Classical spins with Kitaev terms on the kagome lattice, with J₁, K₁ and J₂

The infinite kagome lattice consists of the integer points (x, y) with x and y not both even, with metric R² = x² + xy + y². Each site has a classical unit vector S in three dimensions, and each pair of class 1 has the energy J₁ S·S′ + K₁ S_γS′_γ and each pair of class 2 has the energy J₂ S·S′. For the separation (x, y) from S to S′, n is the shortest integer vector along (x + y, −x, −y), and γ is the axis on which n vanishes.

class | R² | example | pairs per site
1 | 1 | (1,0) to (0,1) | 2
2 | 3 | (−1,0) to (0,1) | 2

Bound the ground-state energy per site, E₀, for (J₁, K₁, J₂) = (4, 6, −1), (−5, −4, 3), (−5, −4, −2) and (1, 2, 2).

Decimal bounds are rounded outwards (lower ones down, upper ones up). Gaps come from the printed bounds.

The Luttinger–Tisza method relaxes |S| = 1 on every site to ⟨|S|²⟩ = 1 on average. The energy is then a quadratic form in Fourier modes, so E₀ ≥ min λ(k), where λ is the lowest eigenvalue of Λ = ½ Σ M e^(ik·r), summed over the separations r from one sublattice to another, with M the matrix of a bond S·MS′. Here k·r = ux + vy, and the sublattices are those of (0,1), (1,0) and (1,1). The nonzero upper entries are
Λ(1x,2x) = J₁ cos(u−v) + K₁ cos(u−v) + J₂ cos(u+v)
Λ(1x,3x) = Λ(1y,3y) = J₁ cos u + J₂ cos(u−2v)
Λ(1y,2y) = Λ(1z,2z) = J₁ cos(u−v) + J₂ cos(u+v)
Λ(1z,3z) = J₁ cos u + K₁ cos u + J₂ cos(u−2v)
Λ(2x,3x) = Λ(2z,3z) = J₁ cos v + J₂ cos(2u−v)
Λ(2y,3y) = J₁ cos v + K₁ cos v + J₂ cos(2u−v)

Symmetric points of the zone, with some exact eigenvalues, are:
k₁ = (0°, 0°): −J₁ − K₁ − J₂ (×3), and six more
k₂ = (90°, 0°): J₂ − J₁ − K₁, J₁ − J₂ (×2), 0 (×3), J₂ − J₁ (×2), J₁ + K₁ − J₂
k₃ = (−60°, 60°): (J₁ + K₁ − 2J₂)/2 (×3), and six more

For (4, 6, −1), the largest singular value of M is 10 in class 1 and 1 in class 2, so term by term E₀ ≥ −2·10 − 2·1 = −22.
In floating point, λ = −9, −11, −8.1962 at the symmetric points. The least found is −11, at k₂. A grid of N steps along each reciprocal period misses at most B(2π/N)²/8, where B sums bounds on Λ's second derivatives in those phases. With B = 8, the grids N = 8, 64, 8192 (refined only where needed, in interval arithmetic) each have the least λ = −11, and so prove E₀ ≥ −11.62, −11.0097, −11.0001, in 0.3 s.
Noncoplanar spins with periods (4,0), (0,4), pointing along [1,−1,0] at (1,0); [−1,0,−1] at (0,1); [0,1,1] at (1,1); [−1,1,0] at (3,0); [1,0,−1] at (2,1); [−1,−1,0] at (1,2); [1,0,1] at (0,3); [0,−1,1] at (3,1); [0,1,−1] at (1,3); [1,1,0] at (3,2); [−1,0,1] at (2,3); [0,−1,−1] at (3,3), have energies per site, coupling by coupling, of (−4, −6, −1) and E = −11. So −11.0001 ≤ E₀ ≤ −11. Relative to the size of the upper bound, the gaps were 100% (terms) and 0.00091% (Luttinger–Tisza, all from the grid and rounding).

For (−5, −4, 3), the largest singular value of M is 9 in class 1 and 3 in class 2, so term by term E₀ ≥ −2·9 − 2·3 = −24.
Here λ = −7.1231, −12, −15/2 at the symmetric points. The least found is −12, at k₂. With B = 12, the grids N = 8, 64, 8192 each have the least λ = −12, and so prove E₀ ≥ −12.93, −12.015, −12.0001, in 0.2 s.
Noncoplanar spins with periods (4,0), (0,4), pointing along [−1,−1,0] at (1,0); [−1,0,−1] at (0,1); [0,−1,−1] at (1,1); [1,1,0] at (3,0); [1,0,−1] at (2,1); [1,−1,0] at (1,2); [1,0,1] at (0,3); [0,1,−1] at (3,1); [0,−1,1] at (1,3); [−1,1,0] at (3,2); [−1,0,1] at (2,3); [0,1,1] at (3,3), have energies (−5, −4, −3) and E = −12. So −12.0001 ≤ E₀ ≤ −12. The gaps were 100% (terms) and 0.00083% (Luttinger–Tisza, all from the grid and rounding).

For (−5, −4, −2), the largest singular value of M is 9 in class 1 and 2 in class 2, so term by term E₀ ≥ −2·9 − 2·2 = −22.
Here λ = −16.8248, −7, −5/2 at the symmetric points. The least found is −16.8248, at k₁. With B = 19/2, the grids N = 8, 64, 8192 each have the least λ = −16.82475, and so prove E₀ ≥ −17.56, −16.837, −16.8248.
Noncoplanar spins with periods (2,0), (0,2), pointing along [−1219,−1219,−1014] at (1,0); [−1219,−1014,−1219] at (0,1); [−1014,−1219,−1219] at (1,1), have energies (−9.8949, −2.9718, −3.9580) and E ≤ −16.8247. So −16.8248 ≤ E₀ ≤ −16.8247. The gaps were 31% (terms) and 0.00059% (Luttinger–Tisza, all from the grid and rounding).

For (1, 2, 2), the largest singular value of M is 3 in class 1 and 2 in class 2, so term by term E₀ ≥ −2·3 − 2·2 = −10.
Here λ = −5, −1, −1.8860 at the symmetric points. The least found is −5, at k₁. With B = 13/2, the grids N = 8, 64, 8192 each have the least λ = −5, and so prove E₀ ≥ −5.51, −5.0079, −5.0001, in 0.1 s.
Coplanar spins with periods (2,0), (0,2), pointing along [1,−1,0] at (1,0); [−1,0,1] at (0,1); [0,1,−1] at (1,1), have energies (−1, −2, −2) and E = −5. So −5.0001 ≤ E₀ ≤ −5. The gaps were 100% (terms) and 0.0020% (Luttinger–Tisza, all from the grid and rounding).